Free energy of the spin-½ XY antiferromagnet in a field on the medial bow-tie lattice at T = 3

The infinite medial bow-tie lattice has sites A to E in each cell (x,y). The bonds are A–B, A–C, A–D(0,−1), A–E(0,−1), B–C, B–C(−1,0), B–D, C–E, D–E, D–E(−1,0) and their translates, where a bare letter means cell 0. Each site has Pauli matrices X, Y, Z, and H is the sum of XᵢXⱼ + YᵢYⱼ over bonds and −Zᵢ over sites. Bound f = −T ln tr e^(−H/T) per site.

Bounds are rounded outwards (lower ones down, upper ones up). Gaps and their scale Δ come from the printed numbers, and Δ is rounded up.

Cover the lattice with copies of a tile of N sites. The product of their Gibbs states gives Nf ≤ −T ln tr e^(−H_tile/T) + ⟨cut bonds⟩ (Gibbs–Bogoliubov). For a lower bound, put bonds related by H's symmetries in one class, and divide each coupling in the tile by the share of its class that the tiles keep. H is then the mean of that tiling's symmetric images, and as f is concave in H, Nf is at least the scaled tile's free energy.

The tile 1 = A, 2 = B, 3 = C, 4 = D, 5 = E has these levels, with Sᶻ = ΣZᵢ/2.
Sᶻ = ±1/2: −5.888, −4.962, −2.378, −1.378, −0.413, 0, 1.710, 2.340, 3.432, 7.537
Sᶻ = ±3/2: on ↑↑↑↑↓, ↑↑↑↓↑, ↑↑↓↑↑, ↑↓↑↑↑, ↓↑↑↑↑, [0, 2, 2, 0, 0; 2, 0, 0, 2, 0; 2, 0, 0, 2, 2; 0, 2, 2, 0, 2; 0, 0, 2, 2, 0] gives −4, −2.340, 0, 1.378, 4.962
Sᶻ = ±5/2: 0
These are without the field, which adds −2 Sᶻ.
With them unrounded, the trace is e^(7/3) + e^(2.30) + e^(1.99) + e^(1.78) + e^(5/3) + … ≈ 71.18, and the cut bonds average zero, so f ≤ −2.5591. It lacks a class of bond, and so gives no lower bound.

These are the bounds from the most compact tiles found, with times that leave out that search.
N | bonds kept | f ≥ | f ≤ | time
5 | 6 of 10 | – | −2.5591 | 0.01 s
10 | 14 of 20 | −3.0007 | −2.6170 | 0.2 s

Now order the sites by y, then x, then letter. Give each a shield, a few earlier sites, and let h be its bonds to earlier sites plus its field. By strong subadditivity, f is at least the mean over sites of ⟨h⟩ − T[S(site and shield) − S(shield)]. Each term alone is at least −T ln λmax(R), where R is e^(−h/T) traced over the site.
A has the earlier neighbours E(0,−1), D(0,−1), and R has eigenvalues 2.112, 2.547, 2.651, 3.086. Its shield then grows by C(−1,0), E(−1,0).
B has the earlier neighbours A, C(−1,0), and R has eigenvalues 2.112, 2.547, 2.651, 3.086. Its shield then grows by E(−1,0), D(1,−1).
C has the earlier neighbours B, A, and R has eigenvalues 2.112, 2.547, 2.651, 3.086. Its shield then grows by D(1,−1), E(1,−1).
D has the earlier neighbours B, E(−1,0), and R has eigenvalues 2.112, 2.547, 2.651, 3.086. Its shield then grows by C, D(−1,0).
E has the earlier neighbours D, C, and R has eigenvalues 2.112, 2.547, 2.651, 3.086. Its shield then grows by D(1,−1), E(1,−1).
So −(3/5) ln(3.086 × 3.086 × 3.086 × 3.086 × 3.086) gives f ≥ −3.39. The Markov entropy decomposition instead minimizes that mean over density matrices that agree wherever their images under H's symmetries overlap, with shields grown to k sites. Its gap to the best tiling's f ≤ −2.6170 is given relative to Δ = 0.697, the most that the best lower bound lets f lie below −T ln 2.
k | unknown averages | f ≥ | gap/Δ | time
2 | 31 | −2.8441 | 33% | 0.4 s
3 | 127 | −2.7837 | 24% | 0.5 s
4 | 582 | −2.7755 | 23% | 2 s

These are some uncertified averages in the density matrices that attain those bounds, with a dash where none of them holds the sites.
average | k = 2 | k = 3 | k = 4
⟨XX⟩ on A, B | −0.201 | −0.202 | −0.198
⟨XX⟩ on B, C | −0.253 | −0.220 | −0.222
⟨XX⟩ on B, C(−1,0) | −0.345 | −0.319 | −0.314
⟨XX⟩ on B, D | −0.346 | −0.327 | −0.319
⟨Z⟩ on A | 0.244 | 0.243 | 0.246
⟨Z⟩ on B | 0.223 | 0.231 | 0.232
⟨XX⟩ on A, C(−1,0) | 0.381 | 0.104 | 0.071
⟨XX⟩ on E(0,−1), C(−1,0) | – | −0.185 | −0.032
⟨XX⟩ on D(0,−1), C(−1,0) | – | 0.014 | −0.022

With translations as the only lattice symmetry, k = 3 gives −2.7873. For comparison, the high-temperature series −T ln 2 − (5/2)T⁻¹ + (4/5)T⁻² + (217/60)T⁻³ is no bound. It is set beside the bounds on f here.
T | k = 3 ≥ | tiles ≤ | series
12 | −8.521 | −8.472 | −8.518
6 | −4.549 | −4.456 | −4.537
3 | −2.784 | −2.617 | −2.690
3/2 | −2.155 | −1.891 | −1.279
3/4 | −2.017 | −1.656 | 6.142